Completing the square for a linear-plus-quadratic potential on the half-line

(a) A particle on the half-line x > 0, with ψ(0) = 0, has H = −d²/dx² + V with V = x²/4 + x/2 (ħ²/2m = 1). E₀ is its lowest energy. Bound E₀ from below by factorizing H, and from above by a trial state.
(b) As in (a), with V = x²/4 + 9x.

Bounds are rounded outwards (lower ones down, upper ones up). Gaps, and the percentages by which bounds miss, come from the rounded numbers as printed.

(a) Writing ψ = xf(x) makes f a radial function in 3 dimensions, with ∇²f = f″ + 2f′/x and weight x².

For real W(x), integrating ‖f′ + Wf‖² by parts gives H = A†A + U, with A = d/dx + W and U = V + div W − W², where div W = W′ + 2W/x (it is enough to treat f that vanish near x = 0). As A†A ≥ 0, E₀ ≥ inf U, and a number lies under U if the difference can be written with no negative term.

With W = a, U = x²/4 + x/2 − a² + 2a/x, and inf U is largest near a = 0.821. For W = 1,
  div W = 2/x and W² = 1
  U = x²/4 + x/2 − 1 + 2/x
  x(U − 14/9) = x³/4 + x²/2 − 23x/9 + 2 = (x − 4/3)²(x/4 + 9/8) + x²/24 ≥ 0
so E₀ ≥ 14/9 > 1.5555.

With W = bx + a, U = (1/4 − b²)x² + (1/2 − 2ab)x + 3b − a² + 2a/x, and inf U is largest near a = 0.213 and b = 0.500. For W = x/2 + 1/4,
  div W = 3/2 + 1/(2x) and W² = x²/4 + x/4 + 1/16
  U = x/4 + 23/16 + 1/(2x)
  x(U − 171/80) = x²/4 − 7x/10 + 1/2 = (1/4)(x − 7/5)² + 1/100 ≥ 0
so E₀ ≥ 171/80 = 2.1375.

Upper bound. The mean energy of any trial state is at least E₀. The state f = e^(−a²x²/2) has ⟨xⁿ⁺²⟩/⟨xⁿ⟩ = (n + 3)/(2a²) and ⟨x⟩ = 2/(√π·a), and kinetic energy 3a²/2. So ⟨H⟩ = 3a²/2 + 3/(8a²) + 1/(√π·a), which has a minimum near a = 0.795, and a = 4/5 gives E₀ ≤ 24/25 + 75/128 + 5/(4√π) < 2.2512.

So 2.1375 ≤ E₀ ≤ 2.2512, a gap of 5.1% of the zero-point energy. Numerically (uncertified) E₀ ≈ 2.25000. On the same scale the lower bounds 1.5555 and 2.1375 miss it by 31% and 5.0%, and the upper by 0.053%. In the numerical state, and for the last W, ⟨A†A⟩ makes up 5% of E₀ − 171/80 and ⟨U − 171/80⟩ the other 95%.

(b) With W = a, U = x²/4 + 9x − a² + 2a/x, and inf U is largest near a = 1.67. For W = 2,
  div W = 4/x and W² = 4
  U = x²/4 + 9x − 4 + 4/x
  x(U − 8) = x³/4 + 9x² − 12x + 4 = 9(x − 2/3)² + x³/4 ≥ 0
so E₀ ≥ 8.

Upper bound. The state f = e^(−a²x²/2) has ⟨xⁿ⁺²⟩/⟨xⁿ⟩ = (n + 3)/(2a²) and ⟨x⟩ = 2/(√π·a), and kinetic energy 3a²/2. So ⟨H⟩ = 3a²/2 + 3/(8a²) + 18/(√π·a), which has a minimum near a = 1.53, and a = 3/2 gives E₀ ≤ 27/8 + 1/6 + 12/√π = 85/24 + 12/√π < 10.312.

So 8.000 ≤ E₀ ≤ 10.312, a gap of 22% of the zero-point energy. Numerically (uncertified) E₀ ≈ 10.2821. On the same scale the lower bound misses it by 22%, and the upper by 0.29%. In the numerical state, ⟨A†A⟩ makes up 19% of E₀ − 8 and ⟨U − 8⟩ the other 81%.